Local energies for the transverse-field Ising model on a graph of five sites and seven bonds

The bonds ⟨ij⟩ are 1–2, 1–3, 1–4, 2–3, 2–4, 3–4, 4–5. With Pauli matrices, H = Σ J ZᵢZⱼ − Σ h Xᵢ. Enclose the lowest eigenvalue E₀ for
  (a) J = −2; h = 3
  (b) J = −3 on 4–5, −1 on 1–2, 1–3, 2–3 and 1 elsewhere; h = 3 on site 4, 1 on site 5 and 4 elsewhere
  (c) J = 2; h = 1

Bounds are rounded outwards (lower ones down, upper ones up). Percentages come from the rounded numbers as printed.

(a) No off-diagonal element is positive, so by Perron–Frobenius some ground state is nonnegative and has every symmetry. Up to the site permutations (1 2 3) and (1 2), and flipping all spins, the amplitudes (with their weights) are ψ₁ on ↑↑↑↑↑ (2), ψ₂ on ↓↑↑↑↑ (6), ψ₃ on ↑↑↑↓↑ (2), ψ₄ on ↑↑↑↑↓ (2), ψ₅ on ↓↓↑↑↑ (6), ψ₆ on ↓↑↑↓↑ (6), ψ₇ on ↓↑↑↑↓ (6), ψ₈ on ↑↑↑↓↓ (2). The weight w counts the configurations that share an amplitude. H is symmetric for the squared norm Σ wψ², and ⟨H⟩ = Σ wψ(Hψ)/Σ wψ². On the amplitudes, H acts as
  (Hψ)₁ = −14ψ₁ − 9ψ₂ − 3ψ₃ − 3ψ₄
  (Hψ)₂ = −3ψ₁ − 2ψ₂ − 6ψ₅ − 3ψ₆ − 3ψ₇
  (Hψ)₃ = −3ψ₁ + 2ψ₃ − 9ψ₆ − 3ψ₈
  (Hψ)₄ = −3ψ₁ − 10ψ₄ − 9ψ₇ − 3ψ₈
  (Hψ)₅ = −6ψ₂ + 2ψ₅ − 3ψ₆ − 3ψ₇ − 3ψ₈
  (Hψ)₆ = −3ψ₂ − 3ψ₃ − 3ψ₅ + 6ψ₆ − 6ψ₇
  (Hψ)₇ = −3ψ₂ − 3ψ₄ − 3ψ₅ − 6ψ₆ + 2ψ₇
  (Hψ)₈ = −3ψ₃ − 3ψ₄ − 9ψ₅ − 2ψ₈
The row sums are −29, −17, −13, −25, −13, −9, −13, −17, so E₀ ≥ −29 (Gershgorin).

For any positive ψ, the lowest level is a weighted average of the entry-by-entry ratios Hψ/ψ, as the overlap of ψ with that nonnegative ground state shows. So the least ratio is a lower bound (Barta), while ⟨H⟩ is an upper bound. ψ = (5, 2, 2, 4, 2, 2, 2, 2) gives Hψ = (−106, −43, −35, −79, −26, −18, −32, −40), with ratios −21.2, −21.5, −17.5, −19.75, −13, −9, −16, −20. The least gives E₀ ≥ −43/2 = −21.5, and ⟨H⟩ = (−1060 − 516 − 140 − 632 − 312 − 216 − 384 − 160)/(50 + 24 + 8 + 32 + 24 + 24 + 24 + 8) = −1710/97 ≤ −17.6288.

ψ = (20, 6, 5, 12, 4, 3, 4, 5) gives Hψ = (−385, −117, −92, −231, −64, −51, −76, −97), with ratios −19.25, −19.5, −18.4, −19.25, −16, −17, −19, −19.4. The least gives E₀ ≥ −39/2 = −19.5, and ⟨H⟩ = (−15400 − 4212 − 920 − 5544 − 1536 − 918 − 1824 − 970)/(800 + 216 + 50 + 288 + 96 + 54 + 96 + 50) ≤ −18.9842.

Hence −19.5 ≤ E₀ ≤ −18.9842, a gap of 10% of the trial energy's depth below the best unsymmetrized configuration (at −14). Numerically (uncertified) E₀ ≈ −19.0299, so the lower bound has 91% of the slack.

(b) Now
  (Hψ)₁ = −3ψ₁ − 12ψ₂ − 3ψ₃ − ψ₄
  (Hψ)₂ = −4ψ₁ − ψ₂ − 8ψ₅ − 3ψ₆ − ψ₇
  (Hψ)₃ = −3ψ₁ − 3ψ₃ − 12ψ₆ − ψ₈
  (Hψ)₄ = −ψ₁ + 3ψ₄ − 12ψ₇ − 3ψ₈
  (Hψ)₅ = −8ψ₂ − 3ψ₅ − ψ₆ − 3ψ₇ − 4ψ₈
  (Hψ)₆ = −3ψ₂ − 4ψ₃ − ψ₅ + 3ψ₆ − 8ψ₇
  (Hψ)₇ = −ψ₂ − 4ψ₄ − 3ψ₅ − 8ψ₆ + 5ψ₇
  (Hψ)₈ = −ψ₃ − 3ψ₄ − 12ψ₅ − 9ψ₈
The row sums are −19, −17, −19, −13, −19, −13, −11, −25, so E₀ ≥ −25.

ψ = (3, 3, 3, 3, 4, 2, 2, 6) gives Hψ = (−57, −55, −48, −36, −68, −35, −33, −114), with ratios of about −19, −18.33, −16, −12, −17, −17.5, −16.5, −19. The least gives E₀ ≥ −19, and ⟨H⟩ = (−342 − 990 − 288 − 216 − 1632 − 420 − 396 − 1368)/(18 + 54 + 18 + 18 + 96 + 24 + 24 + 72) = −157/9 ≤ −17.4444.

ψ = (10, 9, 8, 6, 11, 6, 5, 18) gives Hψ = (−168, −160, −144, −106, −198, −92, −89, −320), with ratios of about −16.8, −17.78, −18, −17.67, −18, −15.33, −17.8, −17.78. The least gives E₀ ≥ −18, and ⟨H⟩ = (−3360 − 8640 − 2304 − 1272 − 13068 − 3312 − 2670 − 11520)/(200 + 486 + 128 + 72 + 726 + 216 + 150 + 648) ≤ −17.5727.

Hence −18 ≤ E₀ ≤ −17.5727, a gap of 5.0% of the trial energy's depth below the best unsymmetrized configuration (at −9). Numerically E₀ ≈ −17.6072, so the lower bound has 92% of the slack.

(c) Now
  (Hψ)₁ = 14ψ₁ − 3ψ₂ − ψ₃ − ψ₄
  (Hψ)₂ = −ψ₁ + 2ψ₂ − 2ψ₅ − ψ₆ − ψ₇
  (Hψ)₃ = −ψ₁ − 2ψ₃ − 3ψ₆ − ψ₈
  (Hψ)₄ = −ψ₁ + 10ψ₄ − 3ψ₇ − ψ₈
  (Hψ)₅ = −2ψ₂ − 2ψ₅ − ψ₆ − ψ₇ − ψ₈
  (Hψ)₆ = −ψ₂ − ψ₃ − ψ₅ − 6ψ₆ − 2ψ₇
  (Hψ)₇ = −ψ₂ − ψ₄ − ψ₅ − 2ψ₆ − 2ψ₇
  (Hψ)₈ = −ψ₃ − ψ₄ − 3ψ₅ + 2ψ₈
The row sums are 9, −3, −7, 5, −7, −11, −7, −3, so E₀ ≥ −11.

ψ = (1, 2, 4, 1, 3, 6, 3, 2) gives Hψ = (3, −12, −29, −2, −21, −51, −24, −10), with ratios 3, −6, −7.25, −2, −7, −8.5, −8, −5. The least gives E₀ ≥ −17/2 = −8.5, and ⟨H⟩ = (6 − 144 − 232 − 4 − 378 − 1836 − 432 − 40)/(2 + 24 + 32 + 2 + 54 + 216 + 54 + 8) = −765/98 ≤ −7.8061.

ψ = (1, 3, 6, 1, 4, 11, 5, 2) gives Hψ = (−2, −19, −48, −8, −32, −89, −40, −15), with ratios of about −2, −6.33, −8, −8, −8, −8.09, −8, −7.5. The least gives E₀ ≥ −89/11 ≥ −8.0910, and ⟨H⟩ = (−4 − 342 − 576 − 16 − 768 − 5874 − 1200 − 60)/(2 + 54 + 72 + 2 + 96 + 726 + 150 + 8) = −884/111 ≤ −7.9639.

Hence −8.0910 ≤ E₀ ≤ −7.9639, a gap of 6.5% of the trial energy's depth below the best unsymmetrized configuration (at −6). Numerically E₀ ≈ −7.9839, so the lower bound has 84% of the slack.